A two-dimensional donor with Rashba and Dresselhaus couplings

In effective atomic units, H = ½p² + 3.5σ_xp_y − 2.5σ_yp_x − 1/r, with Pauli matrices σ. The Rashba and Dresselhaus constants are 3 and 0.5, with x along [110]. Enclose E, the lowest level with J_z = L_z + σ_z/2 ≡ 1/2 mod 2, in the 2D continuum.

Bounds, including intermediate ones, are rounded outwards (lower ones down, upper ones up). Gaps and percentages come from the printed numbers.

Without the attraction, H₀ has the lowest band ½p² − √((3.5p_y)² + (2.5p_x)²). Its minimum is at |p| = 3.5, where the energy is E₀ = −3.5²/2 = −6.125.

Absorbing the coupling into a matrix gauge field costs at most (6.25 + 12.25)/2, so the diamagnetic inequality gives E ≥ −2 − 9.25 = −11.25. Giving 0.18p² to the attraction puts its lowest level in this sector, n = 1/2, at −2/0.36. Then the band of H₀ − 0.18p² starts at −3.5²/1.28 ≥ −9.571. Together, E ≥ −15.127. From above, the trial function e^(−λr) with n, m, spin = 1/2, 0, ↑ has ⟨H⟩ = 0.5λ² − 2λ, and λ = 2 gives E ≤ −2.

To prove E ≥ ε, show that H − ε has no negative eigenvalue. For a share t of the kinetic energy, write H − ε = [t(p² + λ²)/2 − 1/r] + W. The bracket is diagonal in the Sturmians, which are Coulomb functions with the common exponent λ and ⟨1/r⟩ = 1. Its entries are tλn − 1, with n = radial nodes + |m| + ½, so only the first few are negative. If W ≥ 0, then W ≥ WP(PWP)⁻¹PW for any projector P (Aronszajn), and with P on a few Sturmians that leaves a finite matrix. For one function φ, with w = ⟨s, Wφ⟩ on each Sturmian s, the determinant changes sign, so that one negative eigenvalue is lifted, if ⟨φ, Wφ⟩ + Σw²/(tλn − 1) < 0. Sturmians left out of a table have w = 0.

Take t = 0.27, λ = 4.5 and ε = −11.2. Then the band of H₀ − 0.135p² starts at −3.5²/1.46 ≥ −8.39042. That is at least ε + tλ²/2 = −8.46625, so W ≥ 0. For the single Sturmian φ with n, m, spin = 1/2, 0, ↑,
  Wφ = [1.6425/r + 1.075 + 3.5σ_xp_y − 2.5σ_yp_x]φ.
The table has each operator's element between s and φ at λ = 1. By scaling, w is their sum with the weights 1.075/4.5 ≈ 0.23889, 3.5 and −2.5, plus 1.6425 for s = φ.
s (n, m, spin) | overlap | σ_xp_y | σ_yp_x | w | tλn − 1 | w²/(tλn − 1)
1/2, 0, ↑ | 1/2 | 0 | 0 | 1.762 | −0.3925 | −7.910
3/2, 0, ↑ | −1/2 | 0 | 0 | −0.1194 | 0.8225 | 0.017
3/2, 1, ↓ | 0 | √2/4 | −√2/4 | 2.121 | 0.8225 | 5.469
3/2, −1, ↓ | 0 | −√2/4 | −√2/4 | −0.3536 | 0.8225 | 0.1520
The last column and ⟨φ, Wφ⟩ = 1.762 add up to −0.51 < 0. That lifts the bracket's only negative entry, so E ≥ −11.2.

A mixture φ = Σ c·s does better, at t = 0.22, λ = 4 and ε = −9.78. Then the band of H₀ − 0.11p² starts at −3.5²/1.56 ≥ −7.85257. That covers ε + tλ²/2 = −8.02. With ⟨X⟩ for ⟨s, Xφ⟩ at λ = 4,
  w = ⟨s, Wφ⟩ = 3.12·n·c + 1.78⟨1⟩ + 3.5⟨σ_xp_y⟩ − 2.5⟨σ_yp_x⟩.
s (n, m, spin) | c | ⟨1⟩ | ⟨σ_xp_y⟩ | ⟨σ_yp_x⟩ | w | tλn − 1 | w²/(tλn − 1)
1/2, 0, ↑ | 20 | 2.3750 | −2.8284 | 2.1213 | 20.225 | −0.56 | −730.45
3/2, 0, ↑ | 1 | −2.1250 | 0 | 0 | 0.89750 | 0.32 | 2.52
3/2, 1, ↓ | −7 | −2.62500 | 7.07107 | −7.07107 | 4.9939 | 0.32 | 77.934
3/2, −1, ↓ | 1 | 0.37500 | −7.0711 | −7.0711 | −1.7236 | 0.32 | 9.2837
5/2, 0, ↑ | 0 | −0.25000 | 2.8284 | −2.1213 | 14.758 | 1.2 | 181.50
5/2, 1, ↓ | 0 | 1.51554 | 0.612372 | −0.612372 | 6.3719 | 1.2 | 33.834
5/2, −1, ↓ | 0 | −0.21651 | −0.61237 | −0.61237 | −0.99776 | 1.2 | 0.830
5/2, 2, ↑ | 0 | 0 | −6.0622 | −6.0622 | −6.0622 | 1.2 | 30.625
5/2, −2, ↑ | 0 | 0 | −0.86603 | 0.86603 | −5.1962 | 1.2 | 22.500
Here Σ cw = 368.7 and the last column sums to −371.4. Their total is negative, so E ≥ −9.78.

Now P takes all Sturmians with n ≤ N. The upper bound is Rayleigh–Ritz's in the same shells, with its own λ, and both are checked in interval arithmetic.
N | functions | λ | t | lower | upper | gap/binding | seconds, given λ
1/2 | 1 | 4.5 | 0.27 | −11.2 | −2.0 | 3.4 | 0.008
3/2 | 4 | 4.5 | 0.2 | −9.69 | −7.6 | 0.78 | 0.008
5/2 | 9 | 4.5 | 0.17 | −9.11 | −8.40 | 0.26 | 0.008
9/2 | 25 | 4 | 0.175 | −8.837 | −8.769 | 0.025 | 0.01
13/2 | 49 | 4 | 0.174 | −8.8086 | −8.8024 | 0.0023 | 0.02
19/2 | 100 | 4 | 0.173 | −8.805958 | −8.805795 | 6.1e-5 | 0.03
27/2 | 196 | 4 | 0.17 | −8.8058865 | −8.8058850 | 5.6e-7 | 0.04
The binding energy obeys 2.6808850 ≤ E₀ − E ≤ 2.6808865, and relative gaps use its lower end. The earlier lower bounds fall short of the best upper one by 91% (diamagnetic inequality), 236% (shared kinetic energy), 89% (one-function projection) and 36% (mixture).

Perturbation theory from −2 adds −9.25 (|m| = 1) at second order. Its total, −11.25, is below the best lower bound by 91% of the binding energy.

Keeping only the lowest angular momenta, at N = 19/2 and the same λ, with t searched afresh:
max abs(m) | its weight in ψ at N = 27/2 (uncertified) | lower | upper
0 | 0.5110 | −11.0 | −1.9
1 | 0.3972 | −9.26 | −8.33
2 | 0.0673 | −8.93 | −8.66
3 | 0.0204 | −8.826 | −8.784
4 | 0.0031 | −8.8104 | −8.7997

The best Ritz function's moments (uncertified), with the first trial's in brackets, are ⟨1/r⟩ ≈ 5.04 (4.00), ⟨r⟩ ≈ 0.382 (0.500), ⟨σ_xp_y⟩ ≈ −3.05 (0) and ⟨σ_yp_x⟩ ≈ 0.762 (0).

Varying a factor on the coupling:
factor | E₀ | binding at least | at most
0.3 | −0.55125 | 2.2044 | 2.2045
0.7 | −3.00125 | 2.5446 | 2.5448
1 | −6.125 | 2.6808 | 2.6809
1.4 | −12.005 | 2.7639 | 2.7640